Lower bounds from smaller clusters, for a biexciton on an ionized donor with hole mass 5 and electron mass 1

Five point charges move in continuous three-dimensional space, with H = Σ pᵢ²/2mᵢ + Σᵢ<ⱼ qᵢqⱼ/rᵢⱼ and ħ = 1. Particles 1 to 5 have charges +1, +1, +1, −1, −1 and masses ∞, 5, 5, 1, 1. E is the bottom of the spectrum, with identical particles symmetric in space. Labels such as 14 name groups of particles. Bound E by splitting H.

Bounds are rounded outwards (lower ones down, upper ones up). Gaps, and percentages of them, come from the printed numbers.

If H is split into pieces, E is at least the sum of their ground energies. An attraction −g/r with kinetic energy νk²/2, where the momentum k is conjugate to the separation, has the ground energy −g²/(2ν). An isolated pair has ν = 1/mᵢ + 1/mⱼ:
attracting pairs | g | ν | energy alone
14, 15 | 1 | 1 | −0.5
24, 25, 34, 35 | 1 | 1.2 | −5/12

Drop the repulsions (12, 13, 23, 45) and divide each particle's kinetic energy equally among its attractions. Rounded down, the pairs get ν₁₄ = ν₁₅ = 1/3; ν₂₄ = ν₂₅ = ν₃₄ = ν₃₅ = 13/30, so E ≥ −½[2 × 1/(1/3) + 4 × 1/(13/30)] ≥ −7.6154. Better, particle 2 gives 0.5 to 24 and 0.5 to 25; 3 gives 0.5 to 34 and 0.5 to 35; 4 gives 0.4 to 14, 0.3 to 24 and 0.3 to 34; 5 gives 0.4 to 15, 0.3 to 25 and 0.3 to 35. Then ν₁₄ = ν₁₅ = ν₂₄ = ν₂₅ = ν₃₄ = ν₃₅ = 0.4, and E ≥ −½[6 × 1/0.4] = −7.5000.

Any combination Σcₙpₙ with cⱼ − cᵢ = 1 (and c₁ = 0) is conjugate to the separation of i and j. A semidefinite program picks
k₁₄ = 0.189p₂ + 0.189p₃ + p₄ + 0.1p₅, ν₁₄ = 0.519
k₁₅ = 0.189p₂ + 0.189p₃ + 0.1p₄ + p₅, ν₁₅ = 0.519
k₂₄ = −0.369p₂ + 0.043p₃ + 0.631p₄ − 0.07p₅, ν₂₄ = 0.589
k₂₅ = −0.369p₂ + 0.043p₃ − 0.07p₄ + 0.631p₅, ν₂₅ = 0.589
k₃₄ = 0.043p₂ − 0.369p₃ + 0.631p₄ − 0.07p₅, ν₃₄ = 0.589
k₃₅ = 0.043p₂ − 0.369p₃ − 0.07p₄ + 0.631p₅, ν₃₅ = 0.589
To three decimals, Σνk² is 0.2p₂² + 0.2p₃² + 0.999p₄² + 0.999p₅² − 0.001p₂·p₃ − 0.001p₄·p₅, and twice the kinetic energy is 0.2p₂² + 0.2p₃² + p₄² + p₅². Unrounded, the latter minus the former is positive semidefinite. So E ≥ −½[2 × 1/0.519 + 4 × 1/0.589] ≥ −5.3224.

A triple can also keep part of a repulsion. Each takes a positive part of the kinetic form, which fixes its three ν (rounded here, with their shares of the isolated values; the rest of each is spent in triples that lack that pair). Its energy is at least inf (hφ)/φ for its Hamiltonian h and any φ > 0 (Barta). Here log φ is a polynomial of 255 terms in compactified distances, and Bernstein expansions verify the infimum. With optimized shares:
145: potential −0.25/r₁₄ − 0.25/r₁₅ + 0.47/r₄₅, with ν₁₄ = 0.1556 (16%), ν₁₅ = 0.1556 (16%), ν₄₅ < 0.0001. Its pair 14 alone would have −0.2008, and the triple is above −0.20119.
245 (and likewise 345): potential −0.15/r₂₄ − 0.15/r₂₅ + 0.265/r₄₅, with ν₂₄ = 0.1346 (11%), ν₂₅ = 0.1346 (11%), ν₄₅ < 0.0001. Its pair 24 alone would have −0.08358, and the triple is above −0.08372.
124 (and likewise 125, 134, 135): potential −0.375/r₁₄ − 0.44/r₂₄ + 0.5/r₁₂, with ν₁₄ = 0.3039 (30%), ν₂₄ = 0.4184 (35%), ν₁₂ = 0.0102 (5.1%). Its pair 24 alone would have −0.2314, and the triple is above −0.23359.
234 (and likewise 235): potential −0.41/r₂₄ − 0.41/r₃₄ + 0.5/r₂₃, with ν₂₄ = 0.3718 (31%), ν₃₄ = 0.3718 (31%), ν₂₃ = 0.0009 (0.23%). Its pair 24 alone would have −0.2261, and the triple is above −0.22770.
So E ≥ −0.20119 − 2 × 0.08372 − 4 × 0.23359 − 2 × 0.22770 ≥ −1.7584.

From above, 300 correlated Gaussians give E ≤ −1.0557, in ball arithmetic. Relative to that energy:
pieces | E ≥ | gap | seconds
pairs, equal shares | −7.6154 | 621% | –
pairs, tuned shares | −7.5000 | 610% | –
pairs, mixed momenta | −5.3224 | 404% | 0.03
triples | −1.7584 | 67% | 91
Thus −1.7584 ≤ E ≤ −1.0557, from the row for triples. Triples close 84% of the gap that pairs leave.

The rest is uncertified. The triples' own trial energies add up to −1.7460, so up to about 1.8% of their gap comes from bounding them, and the rest from the splitting. With the repulsions dropped, the best triples would give about −5.09. In the Gaussian state the repulsion is 0.876 (12, 13), 0.333 (23) and 0.465 (45), or 39% of the pairs' gap of 4.2667. Each triple's mean in that state exceeds its bound. The last column is the loss, relative to |E|, of the best splitting without that triple and its copies.
triple | mean | excess, over all copies | loss without it
145 | −0.05248 | 0.14871 | 10%
245 (×2) | −0.00120 | 0.16504 | 12%
124 (×4) | −0.17153 | 0.24824 | 118%
234 (×2) | −0.15736 | 0.14068 | 27%

The relaxations' optimal ⟨1/r⟩, beside the Gaussian state's:
pairs | coupling | pairs' optimum | triples' optimum | Gaussians
12, 13 | +1 | dropped | 0.17 | 0.438
14, 15 | −1 | 1.93 | 0.80 | 0.769
23 | +1 | dropped | 0.0073 | 0.333
24, 25, 34, 35 | −1 | 1.70 | 0.56 | 0.562
45 | +1 | dropped | under 0.004 | 0.465